# A lower bound for every wave function made of electron pairs in fixed orbitals: one Ge–C σ bond and one Ge–H σ bond of methylgermane

Methylgermane (CH₆Ge, SMILES C[GeH3]). Bond lengths in Å: C–Ge 1.96; Ge–H8 1.49. We keep 4 electrons in 4 localized RHF/def2-SVP orbitals, and freeze the other 40. Filled in the mean field: 1 = σ(C–Ge), 2 = σ(Ge–H8). Empty: 3 = σ*(Ge–H8), 4 = σ*(C–Ge). Only h_pp and the Coulomb and exchange integrals are kept, as no others matter below.

H = Σ h_pq E_pq + ½ Σ (pq|rs) (E_pq E_rs − δ_qr E_ps), where E_pq = a†_p↑ a_q↑ + a†_p↓ a_q↓. It is defined by these rounded integrals, in units of 10 millihartree, with h_pq = h_qp and (pq|rs) = (qp|rs) = (rs|pq). Any others are zero.
h11 = −166, h22 = −164, h33 = −99, h44 = −100
(11|11) = 58, (11|22) = 26, (11|33) = 29, (11|44) = 46, (22|22) = 58, (22|33) = 48, (22|44) = 28, (33|33) = 45, (33|44) = 30, (44|44) = 41
(12|12) = 1, (13|13) = 1, (14|14) = 10, (23|23) = 11, (24|24) = 2, (34|34) = 2

Proved bounds are rounded outwards, the gaps between them come from the printed numbers, and a number after “at most” is rounded up. Means, estimates and other approximate numbers below are rounded one at a time, so a list of them can miss its exact total in the last digit, and one that shows as zero may just be small.

Let E be the lowest energy of 4 electrons among states in which each of these orbitals is either empty or doubly occupied (seniority zero). They include perfect pairing, the antisymmetrized geminal power and pair coupled cluster in these orbitals, so a lower bound on E limits the expectation value of H in any of those wave functions.

## Pairs as hard-core bosons

Let b_p = a_p↓ a_p↑ and N_p = b_p†b_p, which is 0 or 1. The b of different orbitals commute, and b_p b_p† = 1 − N_p. On these states
H = Σ_p (2 h_pp + (pp|pp)) N_p + Σ_{p<q} (4 (pp|qq) − 2 K_pq) N_p N_q + Σ_{p<q} K_pq (b_p†b_q + b_q†b_p),
with K_pq = (pq|pq). Count departures from the mean-field state Φ by x_i = 1 − N_i for its filled orbitals and x_a = N_a for its empty ones. Then the first two sums are
D = −442 + 172 x1 + 168 x2 + 131 x3 + 113 x4 + 102 x1x2 − 114 x1x3 − 164 x1x4 − 170 x2x3 − 108 x2x4 + 116 x3x4

## A trial state

Moving a pair from i to a raises D by some Δ. If that were the only excitation, it would have the amplitude −t, with t = K/(Δ/2 + √(Δ²/4 + K²)), and would lower the energy by K t. These are the main ones.

| i → a | K | Δ | t | K t |
| --- | --- | --- | --- | --- |
| 1 → 3 | 1 | 189 | 0.005 | 0.01 |
| 1 → 4 | 10 | 121 | 0.082 | 0.82 |
| 2 → 3 | 11 | 129 | 0.0847 | 0.93 |
| 2 → 4 | 2 | 173 | 0.012 | 0.02 |

Tuning the amplitudes numerically for the lowest energy gives
ψ = exp(−0.08 b4†b1 − 0.08 b3†b2 − 0.01 b4†b2) Φ.
Summing exactly over its 5 configurations gives ⟨x⟩ ≈ (0.006, 0.006, 0.006, 0.006). D has the mean −440.39 and the hops −3.37, both rounded up, so E ≤ −443.76.

## A nearly linear bound on D

The squares will need a positive multiple of each x, so first get rid of most of D's products. They are large, but they are nearly those of the square of the total charge. With y_i = −x_i and y_a = x_a, the sum Σ y is zero, so we may subtract (Σ λ_p y_p)(Σ y). That takes λ_p + λ_q from the coefficient of each y_p y_q, and λ_p from that of x_p, as x² = x. If every y_p y_q had the same coefficient, taking each λ to be half of it would remove them all. In general we tune the λ numerically for the best final bound, together with the bounds on the products that remain. That tuning allows the square of any combination of the b, or of the b†, and not only the simpler squares in the next section. Tuning the λ, with general squares and nothing rounded, reaches a lower bound of about −443.81 (computed, not proved). With
λ = (52, 52, 62, 56),
D = −442 + 120 x1 + 116 x2 + 69 x3 + 57 x4 − 2 x1x2 − 56 x1x4 − 56 x2x3 − 2 x3x4
Drop the positive products. Bound each negative one by its own x, using x_p (1 − x_q) ≥ 0:
−2 x1x2 ≥ −2 x1, −56 x1x4 ≥ −34 x1 − 22 x4, −56 x2x3 ≥ −22 x2 − 34 x3, −2 x3x4 ≥ −2 x4
That leaves
D ≥ −442 + 84 x1 + 94 x2 + 35 x3 + 33 x4

## Squares that vanish to first order

To first order in its amplitudes, a state like ψ is annihilated by B_i = b_i† + Σ_a t_ia b_a† and by B_a = b_a + Σ_i t_ia b_i. Subtract Σ z_p B_p†B_p from H. That removes the hop between i and a exactly if t_ia = K_ia/(z_i + z_a). The squares of the B also contain z_p x_p + r_p (1 − x_p), where r_p = Σ_q z_q t_pq², which we round up, and the r are what lowers the bound. A hop c between two filled or two empty orbitals becomes a square when |c| (x_p + x_q) is added, so that is taken from the x too. The z should be as large as all this allows. Subtracting μ Σ y trades the filled orbitals' coefficients against the empty ones'. The numerically tuned value μ = −26 leaves room for
z = (57.5, 67.5, 59.6, 57.5)
B1 = b1† + (1/117.1) b3† + (10/115) b4†
B2 = b2† + (11/127.1) b3† + (2/125) b4†
B3 = b3 + (1/117.1) b1 + (11/127.1) b2
B4 = b4 + (10/115) b1 + (2/125) b2

The squares' cross terms also change the hops between two filled or two empty orbitals, to c = K_pq − Σ_s z_s t_ps t_qs. The table below adds up their unrounded sizes for each orbital, and rounds up. The c are about
0.88 for 1–2, 1.86 for 3–4

| orbital | coefficient of x, with μ | z | r | sizes of its leftover hops | what is left |
| --- | --- | --- | --- | --- | --- |
| 1 | 58 | 57.5 | 0.44 | 0.88 | 0.06 |
| 2 | 68 | 67.5 | 0.462 | 0.88 | 0.082 |
| 3 | 61 | 59.6 | 0.51 | 1.87 | 0.04 |
| 4 | 59 | 57.5 | 0.453 | 1.87 | 0.083 |

No leftover is negative. Hence E ≥ −442 − 0.44 − 0.462 − 0.51 − 0.453 = −443.865.

The lower bound is at most 0.11 below the upper bound. Evaluating each nonnegative part in ψ shows where that slack lies.

| part | slack |
| --- | --- |
| the squares for the filled orbitals | 0.01 |
| the squares for the empty orbitals | 0.01 |
| the squares for the leftover hops | 0.04 |
| the products that were dropped or bounded | 0.03 |
| the leftover terms in x, and rounding | 0.00 |
| rounding of the total and of the rows above | 0.02 |

We also tried paying for the hops 1–2 and 3–4 with squares of B_p + B_q, for an estimated gain of up to 0.059. But the bound rose by only about 0.037, so we stay with the simpler proof.

## Testing a natural-orbital functional

Piris's functional PNOF7 prescribes the means of x_p x_q and b_p†b_q directly, without a wave function. Pair the orbitals as 1–4 and 2–3, and let φ_p = √(⟨x_p⟩(1 − ⟨x_p⟩)). The two orbitals of a pair are excited together, with ⟨b_i†b_a⟩ = −φ_i. Orbitals of different pairs are excited independently, and yet have ⟨b_p†b_q⟩ = −φ_p φ_q. With ⟨x⟩ = 0.007 and 0.008 for the pairs, which is near its minimum, and 0 for any other orbital, its energy is about −443.84. That is above the proved bound, so this test doesn't rule these means out.

## Result

So, rounding outwards, −443.87 ≤ E ≤ −443.76 is proved for this Hamiltonian. The window is 0.11 wide (about 1.1 millihartree), against the 1.76 by which the upper bound lies below the mean-field determinant. Diagonalizing in floating point gives E ≈ −443.77, which isn't part of the proof.

# The same method for one Ge–C σ bond and one Ge–H σ bond of methylgermane with its Ge–H8 bond stretched to 2.25 Å

Methylgermane (CH₆Ge, SMILES C[GeH3]), with its Ge–H8 bond stretched from 1.49 to 2.25 Å. Bond lengths in Å: C–Ge 1.96. We keep 4 electrons in 4 localized RHF/def2-SVP orbitals, and freeze the other 40. Filled in the mean field: 1 = σ(C–Ge), 2 = σ(Ge–H8). Empty: 3 = σ*(Ge–H8), 4 = σ*(C–Ge). Only h_pp and the Coulomb and exchange integrals are kept, as no others matter below.

H = Σ h_pq E_pq + ½ Σ (pq|rs) (E_pq E_rs − δ_qr E_ps), where E_pq = a†_p↑ a_q↑ + a†_p↓ a_q↓. It is defined by these rounded integrals, in units of 10 millihartree, with h_pq = h_qp and (pq|rs) = (qp|rs) = (rs|pq). Any others are zero.
h11 = −161, h22 = −128, h33 = −104, h44 = −93
(11|11) = 57, (11|22) = 22, (11|33) = 27, (11|44) = 46, (22|22) = 45, (22|33) = 40, (22|44) = 24, (33|33) = 39, (33|44) = 27, (44|44) = 42
(12|12) = 1, (13|13) = 1, (14|14) = 10, (23|23) = 12, (24|24) = 1, (34|34) = 2

Let E be the lowest energy of 4 electrons among states in which each of these orbitals is either empty or doubly occupied (seniority zero).

## Pairs as hard-core bosons

On these states
H = Σ_p (2 h_pp + (pp|pp)) N_p + Σ_{p<q} (4 (pp|qq) − 2 K_pq) N_p N_q + Σ_{p<q} K_pq (b_p†b_q + b_q†b_p),
with K_pq = (pq|pq). Count departures from the mean-field state Φ by x_i = 1 − N_i for its filled orbitals and x_a = N_a for its empty ones. Then the first two sums are
D = −390 + 179 x1 + 125 x2 + 73 x3 + 114 x4 + 86 x1x2 − 106 x1x3 − 164 x1x4 − 136 x2x3 − 94 x2x4 + 104 x3x4

## A trial state

| i → a | K | Δ | t | K t |
| --- | --- | --- | --- | --- |
| 1 → 3 | 1 | 146 | 0.007 | 0.01 |
| 1 → 4 | 10 | 129 | 0.077 | 0.77 |
| 2 → 3 | 12 | 62 | 0.187 | 2.24 |
| 2 → 4 | 1 | 145 | 0.007 | 0.01 |

Tuning the amplitudes numerically for the lowest energy gives
ψ = exp(−0.08 b4†b1 − 0.19 b3†b2) Φ.
Summing exactly over its 4 configurations gives ⟨x⟩ ≈ (0.006, 0.035, 0.035, 0.006). D has the mean −387.02 and the hops −5.99, both rounded up, so E ≤ −393.01.

## A nearly linear bound on D

With y_i = −x_i and y_a = x_a, the sum Σ y is zero, so we may subtract (Σ λ_p y_p)(Σ y). Tuning the λ, with general squares and nothing rounded, reaches a lower bound of about −393.08 (computed, not proved). With
λ = (55, 35, 51, 59),
D = −390 + 124 x1 + 90 x2 + 22 x3 + 55 x4 − 4 x1x2 − 50 x1x4 − 50 x2x3 − 6 x3x4
Drop the positive products. Bound each negative one by its own x, using x_p (1 − x_q) ≥ 0:
−4 x1x2 ≥ −4 x1, −50 x1x4 ≥ −22 x1 − 28 x4, −50 x2x3 ≥ −28 x2 − 22 x3, −6 x3x4 ≥ −6 x4
That leaves
D ≥ −390 + 98 x1 + 62 x2 + 21 x4

## Squares that vanish to first order

Subtract Σ z_p B_p†B_p from H. That removes the hop between i and a exactly if t_ia = K_ia/(z_i + z_a). The numerically tuned value μ = −31 leaves room for
z = (66.4, 31.2, 30.3, 50.6)
B1 = b1† + (1/96.7) b3† + (10/117) b4†
B2 = b2† + (12/61.5) b3† + (1/81.8) b4†
B3 = b3 + (1/96.7) b1 + (12/61.5) b2
B4 = b4 + (10/117) b1 + (1/81.8) b2

The squares' cross terms also change the hops between two filled or two empty orbitals, to c = K_pq − Σ_s z_s t_ps t_qs. The table below adds up their unrounded sizes for each orbital, and rounds up. The c are about
0.89 for 1–2, 1.87 for 3–4

| orbital | coefficient of x, with μ | z | r | sizes of its leftover hops | what is left |
| --- | --- | --- | --- | --- | --- |
| 1 | 67 | 66.4 | 0.373 | 0.89 | 0.083 |
| 2 | 31 | 31.2 | 1.162 | 0.89 | 0.072 |
| 3 | 31 | 30.3 | 1.195 | 1.87 | 0.025 |
| 4 | 52 | 50.6 | 0.49 | 1.87 | 0.02 |

No leftover is negative. Hence E ≥ −390 − 0.373 − 1.162 − 1.195 − 0.49 = −393.22.

The lower bound is at most 0.21 below the upper bound.

| part | slack |
| --- | --- |
| the squares for the filled orbitals | 0.01 |
| the squares for the empty orbitals | 0.01 |
| the squares for the leftover hops | 0.11 |
| the products that were dropped or bounded | 0.06 |
| the leftover terms in x, and rounding | 0.01 |
| rounding of the total and of the rows above | 0.01 |

## Putting the other hops to work

A hop K between two filled or two empty orbitals was paid for by the plain square of b_p + b_q or its adjoint, which doesn't vanish on ψ. Use the square of B_p + B_q instead. It pays for part of the main hops as well, and should win back up to about K Σ_s (t_ps + t_qs)².

| hop | K | estimated gain |
| --- | --- | --- |
| 1–2 | 1 | 0.05 |
| 3–4 | 2 | 0.10 |

Do this for 1–2 and 3–4. So subtract Σ Z_pq B_p†B_q, where the matrix Z has z on its diagonal and these K off it, and is positive definite. The amplitudes must now solve Σ_j Z_ij t_ja + Σ_b t_ib Z_ba = K_ia, and r_p = Σ t_pq Z_qs t_sp. With μ = −31, take
z = (67.2, 32, 32, 52.3)
B1 = b1† + 0.0065 b3† + 0.0835 b4†
B2 = b2† + 0.1872 b3† + 0.0064 b4†
B3 = b3 + 0.0065 b1 + 0.1872 b2
B4 = b4 + 0.0835 b1 + 0.0064 b2

The squares' cross terms also change the hops between two filled or two empty orbitals, to c = K_pq − Z_pq − Σ t_ps Z_su t_uq. The table below adds up their unrounded sizes for each orbital, and rounds up. The c are about
−0.10 for 1–2, −0.09 for 3–4

| orbital | coefficient of x, with μ | z | r | sizes of its leftover hops | what is left |
| --- | --- | --- | --- | --- | --- |
| 1 | 67 | 67.2 | 0.369 | 0.1 | 0.069 |
| 2 | 31 | 32 | 1.129 | 0.1 | 0.029 |
| 3 | 31 | 32 | 1.127 | 0.1 | 0.027 |
| 4 | 52 | 52.3 | 0.471 | 0.1 | 0.071 |

No leftover is negative. Rounding the amplitudes leaves hops between filled and empty orbitals whose sizes add up to at most 0.007. Hence E ≥ −390 − 0.369 − 1.129 − 1.127 − 0.471 − 0.007 = −393.103.

The lower bound is at most 0.10 below the upper bound.

| part | slack |
| --- | --- |
| the squares for the filled orbitals | 0.01 |
| the squares for the empty orbitals | 0.00 |
| the squares for the leftover hops | 0.01 |
| the products that were dropped or bounded | 0.06 |
| the leftover terms in x, and rounding | 0.01 |
| rounding of the total and of the rows above | 0.01 |

## Testing a natural-orbital functional

Piris's functional PNOF7 prescribes the means of x_p x_q and b_p†b_q directly, without a wave function. Pair the orbitals as 1–4 and 2–3, and let φ_p = √(⟨x_p⟩(1 − ⟨x_p⟩)). With ⟨x⟩ = 0.007 and 0.036 for the pairs, which is near its minimum, and 0 for any other orbital, its energy is about −393.16. That is below the bound, so no paired state has these means, and some part of the proof must be negative for them.

| part | value for PNOF7 |
| --- | --- |
| the squares for the filled orbitals | −0.06 |
| the squares for the empty orbitals | −0.09 |
| the squares for the leftover hops | 0.01 |
| the products that were dropped or bounded | 0.07 |
| the leftover terms in x, and rounding | 0.01 |

## Result

So, rounding outwards, −393.11 ≤ E ≤ −393.01 is proved for this Hamiltonian. The window is 0.10 wide (about 1.0 millihartree), against the 3.01 by which the upper bound lies below the mean-field determinant. Diagonalizing in floating point gives E ≈ −393.02, which isn't part of the proof.

# The same method for 8 electrons in 8 orbitals of protonated hydrogen cyanide with its C–N–H4 angle at 115°

Protonated hydrogen cyanide (CH₂N⁺, SMILES C#[NH+]), with its C–N–H4 angle set to 115°. It lies in the xy plane. Bond lengths in Å: C–N 1.13; N–H4 1.01. We keep 8 electrons in 8 delocalized RHF/cc-pVDZ orbitals, named by their main parts, and freeze the other 6. Filled in the mean field: 1 = σ(C–N), 2 = σ(C–N) + σ(C–N–H4) − sp(N), 3 = σ(C–N–H4) + sp(N), 4 = πz(C–N). Empty: 5 = π*(C–N) + σ*(N–H4), 6 = πz*(C–N), 7 = π*(C–N) − σ*(N–H4), 8 = σ*(C–N). Only h_pp and the Coulomb and exchange integrals are kept, as no others matter below.

H = Σ h_pq E_pq + ½ Σ (pq|rs) (E_pq E_rs − δ_qr E_ps), where E_pq = a†_p↑ a_q↑ + a†_p↓ a_q↓. It is defined by these rounded integrals, in units of 10 millihartree, with h_pq = h_qp and (pq|rs) = (qp|rs) = (rs|pq). Any others are zero.
h11 = −570, h22 = −488, h33 = −460, h44 = −449, h55 = −370, h66 = −397, h77 = −359, h88 = −385
(11|11) = 76, (11|22) = 60, (11|33) = 59, (11|44) = 60, (11|55) = 50, (11|66) = 56, (11|77) = 52, (11|88) = 72, (22|22) = 68, (22|33) = 53, (22|44) = 50, (22|55) = 45, (22|66) = 48, (22|77) = 60, (22|88) = 57, (33|33) = 60, (33|44) = 51, (33|55) = 47, (33|66) = 50, (33|77) = 47, (33|88) = 59, (44|44) = 56, (44|55) = 46, (44|66) = 54, (44|77) = 44, (44|88) = 59, (55|55) = 51, (55|66) = 48, (55|77) = 41, (55|88) = 53, (66|66) = 56, (66|77) = 42, (66|88) = 59, (77|77) = 62, (77|88) = 49, (88|88) = 75
(12|12) = 12, (13|13) = 9, (14|14) = 10, (15|15) = 3, (16|16) = 4, (17|17) = 4, (18|18) = 11, (23|23) = 4, (24|24) = 3, (25|25) = 5, (26|26) = 3, (27|27) = 11, (28|28) = 6, (34|34) = 3, (35|35) = 12, (36|36) = 3, (37|37) = 4, (38|38) = 4, (45|45) = 1, (46|46) = 15, (47|47) = 2, (48|48) = 4, (56|56) = 2, (57|57) = 6, (58|58) = 4, (67|67) = 2, (68|68) = 5, (78|78) = 3

Let E be the lowest energy of 8 electrons among states in which each of these orbitals is either empty or doubly occupied (seniority zero).

## Pairs as hard-core bosons

On these states
H = Σ_p (2 h_pp + (pp|pp)) N_p + Σ_{p<q} (4 (pp|qq) − 2 K_pq) N_p N_q + Σ_{p<q} K_pq (b_p†b_q + b_q†b_p),
with K_pq = (pq|pq). Count departures from the mean-field state Φ by x_i = 1 − N_i for its filled orbitals and x_a = N_a for its empty ones. Then the first two sums are
D = −2424 + 410 x1 + 294 x2 + 240 x3 + 230 x4 + 21 x5 + 44 x6 + 114 x7 + 243 x8 + 216 x1x2 + 218 x1x3 + 220 x1x4 − 194 x1x5 − 216 x1x6 − 200 x1x7 − 266 x1x8 + 204 x2x3 + 194 x2x4 − 170 x2x5 − 186 x2x6 − 218 x2x7 − 216 x2x8 + 198 x3x4 − 164 x3x5 − 194 x3x6 − 180 x3x7 − 228 x3x8 − 182 x4x5 − 186 x4x6 − 172 x4x7 − 228 x4x8 + 188 x5x6 + 152 x5x7 + 204 x5x8 + 164 x6x7 + 226 x6x8 + 190 x7x8

## A trial state

Of the 16 excitations with a nonzero K, we keep only the ten with the largest t.

| i → a | K | Δ | t | K t |
| --- | --- | --- | --- | --- |
| 1 → 6 | 4 | 238 | 0.017 | 0.07 |
| 1 → 8 | 11 | 387 | 0.028 | 0.31 |
| 2 → 5 | 5 | 145 | 0.034 | 0.17 |
| 2 → 6 | 3 | 152 | 0.020 | 0.06 |
| 2 → 7 | 11 | 190 | 0.0577 | 0.63 |
| 2 → 8 | 6 | 321 | 0.019 | 0.11 |
| 3 → 5 | 12 | 97 | 0.122 | 1.46 |
| 3 → 6 | 3 | 90 | 0.033 | 0.10 |
| 3 → 7 | 4 | 174 | 0.023 | 0.09 |
| 4 → 6 | 15 | 88 | 0.166 | 2.49 |

Tuning the amplitudes numerically for the lowest energy gives
ψ = exp(−0.01 b6†b1 − 0.03 b8†b1 − 0.03 b5†b2 − 0.01 b6†b2 − 0.06 b7†b2 − 0.02 b8†b2 − 0.12 b5†b3 − 0.02 b6†b3 − 0.02 b7†b3 − 0.16 b6†b4) Φ.
Summing exactly over its 45 configurations gives ⟨x⟩ ≈ (0.001, 0.005, 0.015, 0.025, 0.015, 0.026, 0.004, 0.001). D has the mean −2418.998 and the hops −10.236, both rounded up, so E ≤ −2429.23.

## A nearly linear bound on D

With y_i = −x_i and y_a = x_a, the sum Σ y is zero, so we may subtract (Σ λ_p y_p)(Σ y). Tuning the λ, with general squares and nothing rounded, reaches a lower bound of about −2429.52 (computed, not proved). With
λ = (120, 94, 98, 100, 82, 96, 70, 126),
D = −2424 + 290 x1 + 200 x2 + 142 x3 + 130 x4 − 61 x5 − 52 x6 + 44 x7 + 117 x8 + 2 x1x2 + 8 x1x5 − 10 x1x7 − 20 x1x8 + 12 x2x3 + 6 x2x5 + 4 x2x6 − 54 x2x7 + 4 x2x8 + 16 x3x5 − 12 x3x7 − 4 x3x8 + 10 x4x6 − 2 x4x7 − 2 x4x8 + 10 x5x6 − 4 x5x8 − 2 x6x7 + 4 x6x8 − 6 x7x8
Keep each positive product k_ia x_i x_a whose filled and empty orbitals are joined by a hop, and drop the other positive products. Bound each negative one by its own x, using x_p (1 − x_q) ≥ 0:
−10 x1x7 ≥ −10 x1, −20 x1x8 ≥ −20 x1, −54 x2x7 ≥ −54 x7, −12 x3x7 ≥ −12 x7, −4 x3x8 ≥ −4 x8, −2 x4x7 ≥ −2 x7, −2 x4x8 ≥ −2 x8, −4 x5x8 ≥ −4 x8, −2 x6x7 ≥ −2 x7, −6 x7x8 ≥ −6 x8
That leaves
D ≥ −2424 + 260 x1 + 200 x2 + 142 x3 + 130 x4 − 61 x5 − 52 x6 − 26 x7 + 101 x8 + 8 x1x5 + 6 x2x5 + 4 x2x6 + 4 x2x8 + 16 x3x5 + 10 x4x6

## Squares that vanish to first order

Subtract Σ z_p B_p†B_p from H. Subtract the square of b_i†b_a + t_ia too, with the weight k_ia, which uses up a kept product and costs k_ia t_ia². That removes the hop between i and a exactly if t_ia = K_ia/(z_i + z_a + k_ia). The numerically tuned value μ = −94 leaves room for
z = (136.1, 88.5, 34, 23, 23.4, 35.4, 58.8, 184)
B1 = b1† + (3/167.5) b5† + (4/171.5) b6† + (4/194.9) b7† + (11/320.1) b8†
B2 = b2† + (5/117.9) b5† + (3/127.9) b6† + (11/147.3) b7† + (6/276.5) b8†
B3 = b3† + (12/73.4) b5† + (3/69.4) b6† + (4/92.8) b7† + (4/218) b8†
B4 = b4† + (1/46.4) b5† + (15/68.4) b6† + (2/81.8) b7† + (4/207) b8†
B5 = b5 + (3/167.5) b1 + (5/117.9) b2 + (12/73.4) b3 + (1/46.4) b4
B6 = b6 + (4/171.5) b1 + (3/127.9) b2 + (3/69.4) b3 + (15/68.4) b4
B7 = b7 + (4/194.9) b1 + (11/147.3) b2 + (4/92.8) b3 + (2/81.8) b4
B8 = b8 + (11/320.1) b1 + (6/276.5) b2 + (4/218) b3 + (4/207) b4

The squares' cross terms also change the hops between two filled or two empty orbitals, to c = K_pq − Σ_s z_s t_ps t_qs. The table below adds up their unrounded sizes for each orbital, and rounds up. The c are about
11.74 for 1–2, 8.73 for 1–3, 9.66 for 1–4, 3.54 for 2–3, 2.61 for 2–4, 2.45 for 3–4, 1.51 for 5–6, 5.42 for 5–7, 3.72 for 5–8, 1.59 for 6–7, 4.72 for 6–8, 2.72 for 7–8

| orbital | coefficient of x, with μ | z | r | sizes of its leftover hops | what is left |
| --- | --- | --- | --- | --- | --- |
| 1 | 166 | 136.1 | 0.269 | 30.13 | 0.039 |
| 2 | 106 | 88.5 | 0.477 | 17.89 | 0.087 |
| 3 | 48 | 34 | 0.863 | 14.73 | 0.133 |
| 4 | 36 | 23 | 1.818 | 14.73 | 0.088 |
| 5 | 33 | 23.4 | 1.123 | 10.65 | 0.073 |
| 6 | 42 | 35.4 | 1.293 | 7.83 | 0.063 |
| 7 | 68 | 58.8 | 0.628 | 9.74 | 0.088 |
| 8 | 195 | 184 | 0.223 | 11.17 | 0.053 |

No leftover is negative. The terms k t² add up to at most 0.927. Hence E ≥ −2424 − 0.269 − 0.477 − 0.863 − 1.818 − 1.123 − 1.293 − 0.628 − 0.223 − 0.927 = −2431.621.

The lower bound is at most 2.40 below the upper bound.

| part | slack |
| --- | --- |
| the squares for the filled orbitals | 0.41 |
| the squares for the empty orbitals | 0.46 |
| the squares for the leftover hops | 1.30 |
| the squares of the b_i†b_a + t | 0.09 |
| the products that were dropped or bounded | 0.12 |
| the leftover terms in x, and rounding | 0.01 |
| rounding of the total and of the rows above | 0.01 |

## Putting the other hops to work

A hop K between two filled or two empty orbitals was paid for by the plain square of b_p + b_q or its adjoint, which doesn't vanish on ψ. Use the square of B_p + B_q instead.

| hop | K | estimated gain |
| --- | --- | --- |
| 1–2 | 12 | 0.22 |
| 1–3 | 9 | 0.40 |
| 1–4 | 10 | 0.65 |
| 2–3 | 4 | 0.25 |
| 2–4 | 3 | 0.22 |
| 3–4 | 3 | 0.33 |
| 5–6 | 2 | 0.21 |
| 5–7 | 6 | 0.36 |
| 5–8 | 4 | 0.17 |
| 6–7 | 2 | 0.16 |
| 6–8 | 5 | 0.33 |
| 7–8 | 3 | 0.05 |

Do this for 1–2, 1–3, 1–4, 2–3, 2–4, 3–4, 5–6, 5–7, 5–8, 6–7, 6–8 and 7–8. So subtract Σ Z_pq B_p†B_q, where the matrix Z has z on its diagonal and these K off it, and is positive definite. The amplitudes must now solve Σ_j Z_ij t_ja + Σ_b t_ib Z_ba + k_ia t_ia = K_ia, and r_p = Σ t_pq Z_qs t_sp. With μ = −96, take
z = (163.6, 103.5, 45.8, 34.5, 34.8, 44.2, 69.5, 196.5)
B1 = b1† + 0.0067 b5† + 0.0086 b6† + 0.012 b7† + 0.029 b8†
B2 = b2† + 0.0276 b5† + 0.0135 b6† + 0.0606 b7† + 0.0171 b8†
B3 = b3† + 0.12 b5† + 0.0224 b6† + 0.0244 b7† + 0.0123 b8†
B4 = b4† + 0.0006 b5† + 0.166 b6† + 0.0121 b7† + 0.0119 b8†
B5 = b5 + 0.0067 b1 + 0.0276 b2 + 0.12 b3 + 0.0006 b4
B6 = b6 + 0.0086 b1 + 0.0135 b2 + 0.0224 b3 + 0.166 b4
B7 = b7 + 0.012 b1 + 0.0606 b2 + 0.0244 b3 + 0.0121 b4
B8 = b8 + 0.029 b1 + 0.0171 b2 + 0.0123 b3 + 0.0119 b4

The squares' cross terms also change the hops between two filled or two empty orbitals, to c = K_pq − Z_pq − Σ t_ps Z_su t_uq. The table below adds up their unrounded sizes for each orbital, and rounds up. The c are about
−0.18 for 1–2, −0.16 for 1–3, −0.17 for 1–4, −0.34 for 2–3, −0.24 for 2–4, −0.29 for 3–4, −0.28 for 5–6, −0.38 for 5–7, −0.21 for 5–8, −0.28 for 6–7, −0.23 for 6–8, −0.23 for 7–8

| orbital | coefficient of x, with μ | z | r | sizes of its leftover hops | what is left |
| --- | --- | --- | --- | --- | --- |
| 1 | 164 | 163.6 | 0.188 | 0.52 | 0.068 |
| 2 | 104 | 103.5 | 0.385 | 0.77 | 0.115 |
| 3 | 46 | 45.8 | 0.659 | 0.8 | 0.059 |
| 4 | 34 | 34.5 | 1.286 | 0.71 | 0.076 |
| 5 | 35 | 34.8 | 0.792 | 0.88 | 0.112 |
| 6 | 44 | 44.2 | 1.078 | 0.79 | 0.088 |
| 7 | 70 | 69.5 | 0.48 | 0.89 | 0.09 |
| 8 | 197 | 196.5 | 0.209 | 0.67 | 0.039 |

No leftover is negative. Rounding the amplitudes leaves hops between filled and empty orbitals whose sizes add up to at most 0.094. The terms k t² add up to at most 0.513. Hence E ≥ −2424 − 0.188 − 0.385 − 0.659 − 1.286 − 0.792 − 1.078 − 0.48 − 0.209 − 0.094 − 0.513 = −2429.684.

The lower bound is at most 0.46 below the upper bound.

| part | slack |
| --- | --- |
| the squares for the filled orbitals | 0.06 |
| the squares for the empty orbitals | 0.09 |
| the squares for the leftover hops | 0.06 |
| the squares of the b_i†b_a + t | 0.01 |
| the products that were dropped or bounded | 0.12 |
| the leftover terms in x, and rounding | 0.11 |
| rounding of the total and of the rows above | 0.01 |

## Testing a natural-orbital functional

Piris's functional PNOF7 prescribes the means of x_p x_q and b_p†b_q directly, without a wave function. Pair the orbitals as 2–7, 3–5 and 4–6, and let φ_p = √(⟨x_p⟩(1 − ⟨x_p⟩)). With ⟨x⟩ = 0.007, 0.023 and 0.034 for the pairs, which is near its minimum, and 0 for any other orbital, its energy is about −2429.57. That is above the proved bound, so this test doesn't rule these means out. We paired only orbitals whose t in the first table is over 0.05, and more pairs could lower that energy.

## Result

So, rounding outwards, −2429.69 ≤ E ≤ −2429.23 is proved for this Hamiltonian. The window is 0.46 wide (about 4.6 millihartree), against the 5.23 by which the upper bound lies below the mean-field determinant. Diagonalizing in floating point gives E ≈ −2429.37, which isn't part of the proof.